Rydberg blockade on a 12-site fragment of the face-centred cubic lattice, at detuning Δ = 3

Among 12 atoms, the blockaded pairs are 1–3, 1–4, 1–7, 1–8, 2–4, 2–8, 3–5, 3–7, 3–9, 4–5, 4–8, 5–6, 5–9, 6–9, 7–10, 7–11, 8–10, 9–11, 10–11, 10–12, 11–12. No such pair may be doubly excited. In units of half the Rabi frequency, H = −Σ σˣᵢ − Δk on the allowed configurations, where k counts excited atoms and Δ = 3. Bound the lowest energy E₀.

Bounds, including those on Hψ/ψ, ⟨k⟩ and the cliques' levels, are rounded outwards (lower ones down, upper ones up). Widths come from the printed bounds.

Keeping the blockade only inside the cliques {1,3,7}, {2,4,8}, {5,6,9}, {10,11,12} enlarges the space, which can only lower the energy. Each clique is then a superatom whose drive grows as √size, with lowest level −(3 + √(9 + 4×3))/2 > −3.792, so E₀ ≥ −4×3.792 = −15.168.

Off-diagonal elements are ≤ 0, so E₀ ≥ min Hψ/ψ for any ψ > 0 (Barta). The N(k) configurations with k excitations leave at most F(k) atoms free to be excited. Take ψ = 1.26ᵏ. Then Hψ/ψ (last column) is lowest for an excited set that leaves the most free:
k | N | such a set | its free atoms | F | −k/1.26 − 3k − 1.26F ≥
0 | 1 | {} | {1…12} | 12 | −15.12
1 | 12 | {2} | {1,3,5,6,7,9,10,11,12} | 9 | −15.14
2 | 45 | {1,2} | {5,6,9,10,11,12} | 6 | −15.15
3 | 60 | {1,2,5} | {10,11,12} | 3 | −15.17
4 | 24 | {1,2,5,10} | {} | 0 | −15.18
So this ψ gives E₀ ≥ −15.18. From above, ψ = 1.9ᵏ weights the rows by N×3.61ᵏ ≈ 1, 43.3, 586, 2823, 4076. The unrounded weights give ⟨k⟩ ≥ 3.451, so E₀ ≤ −(3 + 2/1.9)⟨k⟩ ≤ −13.98.

Now let ψ be any function of k. Barta gives E₀ ≥ −15.17 if every ratio r(k) = ψ(k+1)/ψ(k) has F(k)r(k) ≤ 15.17 − 3k − k/r(k−1). Rounding each down:
  r(0) = 15.17/12 → 1.264
  r(1) = (15.17 − 3 − 1/1.264)/9 → 1.264
  r(2) = (15.17 − 6 − 2/1.264)/6 → 1.264
  r(3) = (15.17 − 9 − 3/1.264)/3 → 1.265
and finally 15.17 − 12 − 4/1.265 ≈ 0.0079 ≥ 0. This is a tridiagonal eigenproblem with squared off-diagonals (k+1)F(k) = 12, 18, 18, 12. Rayleigh's upper bound replaces F(k) by its mean (k+1)N(k+1)/N(k), giving 12, 2²×45/12 ≈ 15.0, 3²×60/45 ≈ 12.0, 4²×24/60 ≈ 6.40.

Barta's and Rayleigh's bounds, each optimized separately, with parameters counted after symmetry and widths relative to the 2.3933 that driving provably gains below −12:
  ψ(k), from the two tridiagonal eigenvalues (4 parameters): [−15.1652, −14.0137], 48%
  a factor per excited atom (3 parameters): [−15.1652, −14.2672], 38%
  × a function of k (6 parameters): [−15.1250, −14.2716], 36%
  × a factor per free atom (8 parameters): [−14.5698, −14.3851], 7.7%
  × second-neighbour pair factors (12 parameters): [−14.4930, −14.3886], 4.4%
  eigenvector (all 142 configurations): [−14.3934, −14.3933]

Eigenvectors also give E₀ ≥ −13.5481 at Δ = 2.75 and −15.2545 at 3.25. By concavity in Δ, the ground state's ⟨k⟩ lies between 4(14.3933 − 13.5481) = 3.3808 and 4(15.2545 − 14.3933) = 3.4448. So a measurement finds one of the 24 maximum independent sets with probability ≥ ⟨k⟩ − 3 ≥ 0.3808 (numerically 0.53).